Frustrating spins 1/2 on a supertetrahedron

All 10 sites have spin s = 1/2. H = Σ J Sᵢ·Sⱼ over 24 bonds:
J = 4 on 1–5, 1–6, 1–7, 2–5, 3–6, 4–7
J = 1 on 5–8, 5–9, 6–8, 6–10, 7–9, 7–10
J = x on 2–8, 2–9, 3–8, 3–10, 4–9, 4–10, 5–6, 5–7, 6–7, 8–9, 8–10, 9–10
As x rises from 0, bound the first point x* at which the ground state's total spin changes.

Bounds are rounded outwards (lower ones down, upper ones up), and the intercepts and slopes of the states' lines are rounded up. Percentages come from the printed bounds.

Write H = A + xB. For x ≤ 0, Lieb–Mattis applies to the sublattices {1,2,3,4,8,9,10} and {5,6,7}, of spins 7×1/2 = 7/2 and 3×1/2 = 3/2, so S = 2. Let E be the lowest energy with S = 2, and F that of the other 5 sectors. Certified diagonalization (<0.1 s) gives, at x = 0:
S | multiplets | energy ≥ | slope ⟨B⟩ ≤
0 | 42 | −10.997 | −0.804
1 | 90 | −11.613 | 0.098
2 | 75 | −12.115 | 2.281
3 | 35 | −7.196 | 2.803
4 | 9 | −1.803 | 2.990
5 | 1 | 7.499 | 3.001

Split B into solvable pieces, with S(…) summing spins:
  0.5 S(2,8,9)² ≥ 0.5×(1/2)×(3/2) = 0.375; likewise S(3,8,10)² and S(4,9,10)²
  0.5 S(5,6,7)² ≥ 0.5×(1/2)×(3/2) = 0.375
Subtract the squares' s(s+1) terms, 6×0.75 = 4.5. So B ≥ 3×0.375 + 0.375 − 4.5 = −3. By Weyl, F ≥ −11.613 − 3x while E's state at x = 0 gives E ≤ −12.114 + 2.281x, so x* ≥ 0.501/5.281 ≥ 0.0948.

E and F are concave, so they lie above their chords and below their states' lines ⟨A⟩ + x⟨B⟩. The spin holds while one of E's lines is under F's chords, and has changed once one of F's lines is under E's chords. A coarse scan first finds the spin changed at x = 0.5, so start there.
x = 0.5: E ≥ −11.036 with line −12.045 + 2.019x, and F ≥ −11.624 (S = 1) with line −11.557 − 0.133x.
  −12.114 + 2.281x minus F's chord is −0.501 at 0 and 0.6505 at 0.5, so x* ≥ 0.5×0.501/1.1515 ≥ 0.217.
  −11.557 − 0.133x minus E's chord is 0.558 at 0 and −0.5875 at 0.5, so x* ≤ 0.5×0.558/1.1455 ≤ 0.244.
x = 0.23: E ≥ −11.6021 with line −12.1012 + 2.1706x, and F ≥ −11.6035 (S = 1) with line −11.5996 − 0.0162x.
  −12.1012 + 2.1706x minus F's chord is −0.4882 at 0 and 0.001538 at 0.23, so x* ≥ 0.23×0.4882/0.489738 ≥ 0.2292.
  −11.5996 − 0.0162x minus E's chord is 0.5154 at 0 and −0.001226 at 0.23, so x* ≤ 0.23×0.5154/0.516626 ≤ 0.2295.

So 0.2292 ≤ x* ≤ 0.2295. The width is 0.13% of the lower end, and Weyl's bound reached 41% of that end. To first order in x, S = 1 would cross at (−11.613 + 12.115)/(2.281 − 0.098) ≈ 0.230. Classical spins start to cant near 0.377. Further diagonalization finds a ground state with S = 1 at x = 0.23 and 0.5; S = 0 at x = 1, 1.5, 2, 3, 5 and 10.